Two electrons in a prolate quantum dot

Two electrons in a trap with frequencies 2.5, 2.5 and 1 have the relative Hamiltonian H = p² + ¼[6.25(x² + y²) + z²] + λ/r on ℝ³, in oscillator units, with λ = 2. E₁ ≤ E₂ ≤ … are its singlet levels that are even in z, with angular momentum 2 about that axis.

Bounds, including ρ, are rounded outwards (lower ones down, upper ones up). Gaps come from the printed numbers.

At λ = 0, the levels (i + ½) + 2.5(j + 1), with i even and j = 2, 4, …, begin with 8 at (0, 2), 10 at (2, 2), 12 at (4, 2), 13 at (0, 4) and 14 at (6, 2). The tangent 2/r ≥ 3/1.98 − r²/1.98³ takes 0.5153 off each squared trap frequency, leaving modes 0.6962 and 2.3947. So E₁ ≥ 9.047 from 1.5152 + 0.5 × 0.6962 + 3 × 2.3947 and E₂ ≥ 10.439 from 1.5152 + 2.5 × 0.6962 + 3 × 2.3947.

Trial functions are rᵏ Y(l, m = 2) exp(−0.4r²), with θ the angle from the z axis and |l| ≤ k ≤ D. H sends rᵏ to [l(l + 1) − k(k + 1)]rᵏ⁻² + λrᵏ⁻¹ + (1.6k + 2.4)rᵏ + (0.9225 − 1.3125 cos²θ)rᵏ⁺², and between l = 2, 4 and 6, cos²θ has diagonal 1/7, 31/77, 5/11 and couplings √(4/147) and √(224/4719).

Levels rise with λ, and if Eₙ₊₁ ≥ ρ, a state with mean η < ρ and variance σ² proves Eₙ ≥ η − σ²/(ρ − η). So start from E₅ ≥ 14, and raise λ while the Ritz value of E₄ (D = 28) stays under that.
λ | Ritz values just below η | η − σ²/(ρ − η) | from here on
1.7 | 9.02, 10.73, 12.62 | 13.93101 − (2.94×10⁻⁹)/(14 − 13.93101) | E₄ ≥ 13.931

At λ = 2, take ρ = 13.931. On the lowest three Ritz vectors, each negative eigenvalue μ of H − ρ against (H − ρ)² gives one of Lehmann's lower bounds ρ + 1/μ, from E₃ down. E₁'s gap is relative to its Coulomb shift 1.20.
D | functions | E₃ | E₂ | E₁ | σ² for E₁ | gap | time
4 | 4 | [10.25, 14.70] | [9.12, 11.91] | ≤ 9.294 | 0.65 | – | 7 ms
6 | 9 | [10.62, 14.18] | [9.17, 11.13] | ≤ 9.210 | 0.12 | – | 10 ms
8 | 16 | [11.10, 13.23] | [9.85, 10.92] | [9.186, 9.198] | 0.021 | 1.0% | 10 ms
12 | 36 | [12.48, 12.76] | [10.8459, 10.8540] | [9.195698, 9.195766] | 0.00031 | 0.0057% | 20 ms
16 | 64 | [12.713, 12.727] | [10.85236, 10.85250] | [9.19574931, 9.19574992] | 2.8×10⁻⁶ | 5.1×10⁻⁵% | 40 ms
24 | 144 | [12.7256258, 12.7256297] | [10.852479850, 10.852479864] | [9.195749807, 9.195749808] | 1.2×10⁻¹⁰ | 8.3×10⁻⁸% | 0.10 s
For E₁ alone, ρ = 10.439 would have served too. E₁'s trial state has weights 0.8635, 0.1206, 0.0143, 0.0014, 0.0001 in l = 2, 4, 6, 8, 10, and under 0.0001 in each other l.